Stretching zero-point energy of propargyl isocyanate

Consider the 8 bonds of propargyl isocyanate (SMILES C#CCN=C=O), with the dihedral C–C–N–C near 180°, leaving out all other motion: 1 is C–C (1.467 Å, a = 1.79 Å⁻¹); 2 is C–C (1.210 Å, a = 1.88 Å⁻¹); 3 is C–N (1.438 Å, a = 1.95 Å⁻¹); 4 is C–N (1.203 Å, a = 2.11 Å⁻¹); 5 is C–O (1.174 Å, a = 2.31 Å⁻¹); 6 and 7 are C–H (1.106 Å, a = 1.99 Å⁻¹); 8 is C–H (1.074 Å, a = 1.87 Å⁻¹). With Δrᵢ a bond's extension and aᵢ its Morse parameter, let xᵢ = aᵢΔrᵢ ∈ ℝ, pᵢ = −i∂/∂xᵢ and yᵢ = 1 − exp(−xᵢ). Wilson's kinetic matrix and B3LYP/def2-SVP force constants, rounded and without couplings under 0.4%, give symmetric matrices g and f. In cm⁻¹, H = p·gp + y·fy, with

p·gp = 9.002p₁² + 9.93p₂² + 9.919p₃² + 11.61p₄² + 13.12p₅² + 71.8(p₆² + p₇²) + 63.4p₈² − 9.451p₁p₂ − 3.79p₁p₃ − 3.219(p₁p₆ + p₁p₇) − 9.877p₂p₈ − 7.808p₃p₄ − 3.723(p₃p₆ + p₃p₇) − 13.62p₄p₅ − 3.15p₆p₇,
y·fy = 42780y₁² + 123600y₂² + 36820y₃² + 90600y₄² + 75540y₅² + 32210(y₆² + y₇²) + 46240y₈² + 894y₁y₂ + 6711y₁y₃ + 681.8y₁y₄ + 2096(y₁y₆ + y₁y₇) − 1292y₂y₈ − 1105y₃y₅ + 2577(y₃y₆ + y₃y₇) + 11460y₄y₅ − 450.4(y₄y₆ + y₄y₇) + 690.5y₆y₇.

Bound its lowest eigenvalue E. All claims are about this model, not about experiment.

Bounds, including any figure marked "at least", are rounded outwards (lower ones down, upper ones up); within lower bounds, ε and d·η/2 are rounded up, and the bonds' energies down. The percentages below come from the printed numbers.

Uncoupled, each bond would be a Morse oscillator with energy √(gᵢᵢfᵢᵢ) − gᵢᵢ/4, in all 618.318 + 1105.375 + 601.853 + 1022.703 + 992.252 + 2·1502.799 + 1696.346 = 9042.445. Since |2gᵢⱼpᵢpⱼ| ≤ ε(gᵢᵢpᵢ² + gⱼⱼpⱼ²) for ε = |gᵢⱼ|/√(gᵢᵢgⱼⱼ), and likewise for f, paying for the cross terms leaves the shares (0.171, 0.303, 0.295, 0.084, 0.448, 0.844, 0.844, 0.803) of the gᵢᵢ and (0.844, 0.984, 0.828, 0.914, 0.919, 0.917, 0.917, 0.991) of the fᵢᵢ. So E ≥ 235.36 + 604.17 + 297.94 + 283.93 + 637.31 + 2·1322.71 + 1514.65 = 6218.78, and with one quantum in bond 1 the next level is at least 6687.21.

Completing a square with any vector field F(x) gives p·gp ≥ div F − F·g⁻¹F. Take F = N(y − η) for a matrix N with diagonal d, so that div F = Σdᵢ(1 − yᵢ), and put η = f⁻¹d/2. What remains is a quadratic form, and

E ≥ tr N − d·η/2 whenever f − Nᵀg⁻¹N ⪰ 0.

For N = diag(277.6, 633, 299, 499.1, 617.3, 1424.5, 1424.5, 1529.5) that matrix has the pivots 30100, 59200, 24400, 47100, 17600, 2810, 2120, 0.389, and E ≥ 6704.5 − 46.97. The choice N = √(gf) makes the matrix vanish. Its trace is half the sum of the harmonic frequencies 882.9, 1068.7, 1540.1, 2249.6, 2445.7, 3018.2, 3058.2, 3476.9, which before their rounding is at least 8870.08. It has d = (572.96, 1079.67, 572.60, 959.82, 939.30, 1519.24, 1519.24, 1707.25) and η = (0.00503, 0.00445, 0.00580, 0.00502, 0.00588, 0.0230, 0.0230, 0.0185), whose unrounded values give d·η/2 ≤ 61.39.

From above, take the product of exp(−bᵢ(1 − mᵢ)xᵢ + bᵢyᵢ), with b = (68.94, 111.6, 60.93, 88.34, 75.88, 21.18, 21.18, 27.01) and means ⟨y⟩ = m = (0.00555, 0.00456, 0.00619, 0.00536, 0.00623, 0.023, 0.023, 0.0186). Its energy is 4491.23 (kinetic) + 4490.62 (variances) + 62.94 (m·fm). Ritz's method multiplies it by polynomials in y. Each distance below is to the best opposite bound, 8808.69 or 8809.8, relative to the anharmonic correction 61.39.

method | bound | distance | time
N diagonal | ≥ 6657.53 | 3510% | 30 ms
N on bonds that meet (28 entries) | ≥ 8699.1 | 180% | 70 ms
N full (64 entries) | ≥ 8808.69 | 1.8% | 40 ms
degree 0 (1 function) | ≤ 9044.8 | 385% | 50 ms
degree 2 (45 functions) | ≤ 8836.0 | 44% | 70 ms
degree 4 (495 functions) | ≤ 8812.5 | 6.2% | 100 ms
degree 6 (3003 functions) | ≤ 8809.8 | 1.8% | 300 ms

Temple's inequality cannot start, since 6687.21 is 2120 below the trial energy. So 8808.69 ≤ E ≤ 8809.8 for propargyl isocyanate, and the uncoupled value is too high by at least 230.

Forcing some entries of N to zero, and maximizing its trace again, shows what the 5 kinds of pair with the largest |NᵢⱼNⱼᵢ| are worth; the loss is the fall in the lower bound. Couplings are relative to the geometric mean of the diagonal, and the correlation of the y's is the Ritz state's.

pairs | bonds | in g | in f | correlation | loss
(4,5) | C–N, C–O | −0.552 | 0.069 | −0.336 | 510
(1,2) | C–C, C–C | −0.500 | 0.006 | −0.264 | 430
(3,4) | C–N, C–N | −0.364 | 0 | −0.199 | 280
(2,8) | C–C, C–H | −0.197 | −0.009 | −0.095 | 260
(1,3) | C–C, C–N | −0.201 | 0.085 | −0.156 | 65

For other masses, recalculate the full N, and the Ritz value at degree 6 with b and m adapted to the new g. A deuteron on bond 6 makes g₆₆ = 38.71 and 8409.9 ≤ E ≤ 8411.0. A deuteron on bond 8 makes g₈₈ = 34.18 and 8351.1 ≤ E ≤ 8352.3. In this model deuterium therefore prefers bond 8 (C–H), by at least 57 cm⁻¹.

Gaps and ratios use the printed bounds unless stated. Intermediate decimals and uncertified values are each rounded from full precision. The final lower bound is that of the full N, kept to eight decimals.